Two electrons on a sphere around a magnetic monopole, between two solvable couplings

Two electrons on a sphere that is pierced evenly by five flux quanta have H = ½(π₁² + π₂²) + V, with V = 35/r along the chord r, for unit radius. For a radius of 35 bohr the energy is E/1225 hartree. The π are kinetic momenta, every Landau level is kept, and there is no Zeeman term. E is the lowest level with total angular momentum 0, whose states are spatially antisymmetric.

Bounds are rounded outwards (lower ones down, upper ones up), and λ's fraction of the way between the solvable couplings is rounded down. Relative errors come from the printed numbers.

Write the state as f(r) times the free state in the lowest Landau level. On f, H = 5/2 + K + V, and means ⟨…⟩ have the weight r¹¹ on [0, 2]. Here Krᵏ = ¼k(k + 12) rᵏ − k(k + 10) rᵏ⁻². With V = λ/r and ε = E − 5/2, f = Σcₖrᵏ needs k(k + 10)cₖ = λcₖ₋₁ + [¼(k − 2)(k + 10) − ε]cₖ₋₂, with c₀ = 1.

To end at degree 4 the series needs ε = 16, and then c₁ = (1/11)λ, c₂ = −2/3 + (1/264)λ², c₃ = −(241/5148)λ + (1/10296)λ³, c₄ = 3/28 − (119/82368)λ² + (1/576576)λ⁴ and c₅ = (47497/10810800)λ − (157/6177600)λ³ + (1/43243200)λ⁵. The largest zero of c₅, λ² = 1099/2 + √(447849/4), λ ≈ 29.7339, gives the nodeless ground state f ≈ 1 + 2.703r + 2.682r² + 1.161r³ + 0.1855r⁴.

To end at degree 5 the series needs ε = 85/4, and then c₁ = (1/11)λ, c₂ = −85/96 + (1/264)λ², c₃ = −(2663/41184)λ + (1/10296)λ³, c₄ = 1615/7168 − (349/164736)λ² + (1/576576)λ⁴, c₅ = (321745/27675648)λ − (509/12355200)λ³ + (1/43243200)λ⁵ and c₆ = −1615/131072 + (57233/241532928)λ² − (113/215654400)λ⁴ + (1/4151347200)λ⁶. The largest zero of c₆, λ ≈ 39.6121, gives likewise f ≈ 1 + 3.601r + 5.058r² + 3.476r³ + 1.171r⁴ + 0.1552r⁵.

ε(λ) is concave, being a minimum of linear functions, and λ = 35 lies at least 0.53310 of the way from 29.7339 to 39.6121, so ε ≥ 16 + 0.53310 × 21/4 ≥ 18.7987. The two exact states, used as trial states, give the tangents 16 + 5.2661 × 0.53272 ≤ 18.8054 and 85/4 − 4.6121 × 0.53032 ≤ 18.8042, whose slopes are their means of 1/r.

At λ = 35 itself, take ε = 18.74, the best from a scan, and stop at degree 5, working with exact coefficients and rounding only for display:
f ≈ 1 + (35/11)r + 3.8593r² + 2.1997r³ + 0.56576r⁴ + 0.044340r⁵
(K + V − 18.74)f ≈ 0.001715r⁴ + 0.1113r⁵.
Both are positive, so Barta gives ε ≥ 18.74.
With 19.31 and degree 4:
f ≈ 1 + (35/11)r + 3.8356r² + 2.1319r³ + 0.48931r⁴
(K + V − 19.31)f ≈ −0.05743r³ − 1.620r⁴.
Their signs differ everywhere, so the mean energy is lower and ε ≤ 19.31.

⟨Krᵏ⟩ = 0 and ⟨r⟩ = 24/13 give ⟨r²⟩ = 24/7, ⟨r³⟩ = 32/5, ⟨r⁴⟩ = 12, ⟨r⁵⟩ = 384/17, ⟨r⁶⟩ = 128/3, ⟨r⁷⟩ = 1536/19 and ⟨r⁸⟩ = 768/5, and so on. So Barta's unrounded f has ⟨f²⟩ ≈ 1815.0, mean 18.74 + 0.061724002 and variance 6.359×10⁻⁵. The series ends at degree 6 with one change of sign at λ ≈ 33.04, where the second level is therefore at least 27, and it rises with λ, so Temple subtracts 6.359×10⁻⁵/(27 − 18.801724002).

Against the estimate ε ≈ 18.80171721 from 14 powers:
method | ε | relative error
chord | ≥ 18.7987 | 0.016%
series of degree 5 | ≥ 18.74 | 0.33%
Temple | ≥ 18.80171624 | 5.2×10⁻⁶%
better tangent | ≤ 18.8042 | 0.013%
series of degree 4 | ≤ 19.31 | 2.7%
mean of Barta's f | ≤ 18.8017241 | 3.7×10⁻⁵%
Hence 21.30171624 ≤ E ≤ 21.3017241.